Two-sided bounds on the ionization energies of AsH₂Cl

AsH₂Cl has the mirror plane yz, with z pointing from As to Cl and the AsH₂ bisector tilted by ω from −z towards +y. It has As–H = 1.54 Å, As–Cl = 2.22 Å, ∠HAsH = 91° and ω = 82°. Ĥ is the Coulomb Hamiltonian of 12 electrons (40 more are frozen) in 9 orbitals: 16a′² 6a″² 17a′² 18a′² 7a″² 19a′² of Hartree–Fock (RHF) in cc-pVDZ, and the 3 virtual combinations closest to the STO-3G space. Its rounded integrals define a finite-basis problem, not the continuum one. Energies are in eV, with totals counted from E(RHF) = −2694.849 Eh. The Fock levels are 16a′ −22.41 (63% on As), 6a″ −14.57 (44% on H), 17a′ −14.20 (56% on Cl), 18a′ −12.88 (80% on Cl), 7a″ −12.00 (82% on Cl), 19a′ −10.56 (57% on As), 20a′ 4.57 (69% on As), 8a″ 7.89 (56% on As) and 21a′ 10.72. Percentages are uncertified weights of orbitals on sets of like atoms and, below, of vectors in excitations i → a of the RHF determinant (only the largest are listed).

ψ is the lowest of 1292 ¹A′ states (in Cs). Bound the vertical ionization energies I₁ ≤ I₂ ≤ …, counted within each symmetry, to ²A′ and ²A″ states of AsH₂Cl⁺ in the same orbitals, with trial spaces of up to n + 1 holes and n particles (1h, 2h1p, …) and sharp floors under higher levels. Bounds are rounded outwards. Widths are taken from the printed bounds; other table entries, intermediate steps and diagnostics use unrounded values.

As exceptions, the intervals for I + ε and comparisons between bounds come from the printed numbers. In the tables, the Ritz value θ₁ is an upper bound, and so is rounded up.

A converged Temple bound fixes ψ's energy at −1.3061. Counted from there, Ritz values θ_j are upper bounds on I_j. Let W be the Gram matrix of their residuals, with W₁₁ = σ₁². Let β_m be level m + 1, rounded down after an untimed diagonalization and proved by a Cholesky factorization, so that I_(m+1) ≥ β_m. If θ_m < β_m, the eigenvalues of the m×m matrix θ_j δ_jk − W_jk/√((β_m − θ_j)(β_m − θ_k)) are lower bounds on I₁ to I_m (Lehmann; Temple for m = 1).

²A′ has 3048 states, beginning with 92% 19a′ hole, 87% 18a′ hole, 87% 17a′ hole and 65% 19a′² → 20a′, and β₁ = 11.99, β₂ = 13.51 and β₃ = 15.78. The bare 19a′ hole has θ = 10.563 + 1.306, and 34% of its variance is from 2h1p terms; its largest part is 8.4% 17a′ 18a′ → 20a′. At 3h2p, θ₁ = 10.012, θ₂ = 12.110, W₁₁ = 3.842, W₂₂ = 5.058 and |W₁₂| = 0.4035. Temple gives I₁ ≥ 10.012 − 3.842/(11.99 − 10.012) ≈ 8.06. For m = 2 the diagonal is 10.012 − 3.842/3.498 = 8.91 and 12.110 − 5.058/1.400 = 8.50, and the coupling 0.4035/√(3.498×1.400) = 0.182, so I₁ ≥ 8.42 and I₂ ≥ 8.98.
space | size | ms | θ₁ | σ₁ | I₁ ≥ (m = 1) | I₁ ≥ (m = 2) | I₁ ≥ (m = 3) | I₂ without β₁ | I₃ without β₂
1h | 4 | 40 | 11.87 | 7.05 | −400 | – | −149 | [−18.45, 14.19] | [−0.76, 15.51]
2h1p | 60 | 39 | 10.97 | 5.57 | −19.34 | −62.44 | −9.80 | [1.04, 13.09] | [4.54, 14.54]
3h2p | 408 | 55 | 10.02 | 1.96 | 8.06 | 8.42 | 9.34 | [10.67, 12.11] | [11.85, 13.62]
4h3p | 1312 | 720 | 9.96 | 1.10 | 9.36 | 9.61 | 9.74 | [11.66, 12.02] | [13.02, 13.54]
5h4p | 2388 | 4600 | 9.9348 | 0.235 | 9.9078 | 9.9192 | 9.9252 | [11.973, 11.998] | [13.492, 13.520]
6h5p | 2940 | 8200 | 9.9342 | 0.0865 | 9.9304 | 9.9320 | 9.9328 | [11.9942, 11.9968] | [13.5154, 13.5185]
At 3h2p, m = 3 is 2.9 times as tight as Temple.

²A″ has 3000 states, beginning with 90% 7a″ hole, 87% 6a″ hole, 76% 7a″ 19a′ → 20a′ and 75% 7a″ 19a′ → 20a′, and β₁ = 13.70, β₂ = 16.17 and β₃ = 17.42. The bare 7a″ hole has θ = 12.004 + 1.306, and 32% of its variance is from 2h1p terms; its largest part is 7.2% 17a′ 7a″ → 20a′. At 3h2p, Temple gives I₁ ≥ 11.282 − 2.178²/(13.70 − 11.282) ≈ 9.32.
space | size | ms | θ₁ | σ₁ | I₁ ≥ (m = 1) | I₁ ≥ (m = 2) | I₁ ≥ (m = 3) | I₂ without β₁
1h | 2 | 27 | 13.32 | 7.30 | −124 | −138 | – | [−5.14, 15.88]
2h1p | 54 | 40 | 12.24 | 5.68 | −9.79 | −5.16 | – | [4.09, 14.72]
3h2p | 396 | 58 | 11.29 | 2.18 | 9.32 | 10.28 | −21.36 | [12.03, 13.81]
4h3p | 1292 | 630 | 11.21 | 1.12 | 10.69 | 10.94 | 10.99 | [13.43, 13.72]
5h4p | 2358 | 3300 | 11.182 | 0.293 | 11.147 | 11.164 | 11.167 | [13.685, 13.702]
6h5p | 2898 | 7100 | 11.1804 | 0.0921 | 11.1769 | 11.1786 | 11.1789 | [13.6992, 13.7004]
At 4h3p, m = 3 is 2.4 times as tight as Temple. At 3h2p, m = 3 is 17 times looser than Temple.

The best bounds, including those from β, compare with Koopmans' theorem (ε is the Fock level, as rounded) as follows, for the distinct tabulated levels enclosed to within 2 eV:
state | largest part | I | width/I | Koopmans' −ε | I + ε
1 ²A′ | 92% 19a′ hole | [9.9328, 9.9342] | 0.014% | 10.56 | [−0.6272, −0.6258]
1 ²A″ | 90% 7a″ hole | [11.1789, 11.1804] | 0.013% | 12.00 | [−0.8211, −0.8196]
2 ²A′ | 87% 18a′ hole | [11.9942, 11.9968] | 0.022% | 12.88 | [−0.8858, −0.8832]
3 ²A′ | 87% 17a′ hole | [13.5154, 13.5185] | 0.023% | 14.20 | [−0.6846, −0.6815]
2 ²A″ | 87% 6a″ hole | [13.70, 13.7004] | 0.0029% | 14.57 | [−0.8700, −0.8696]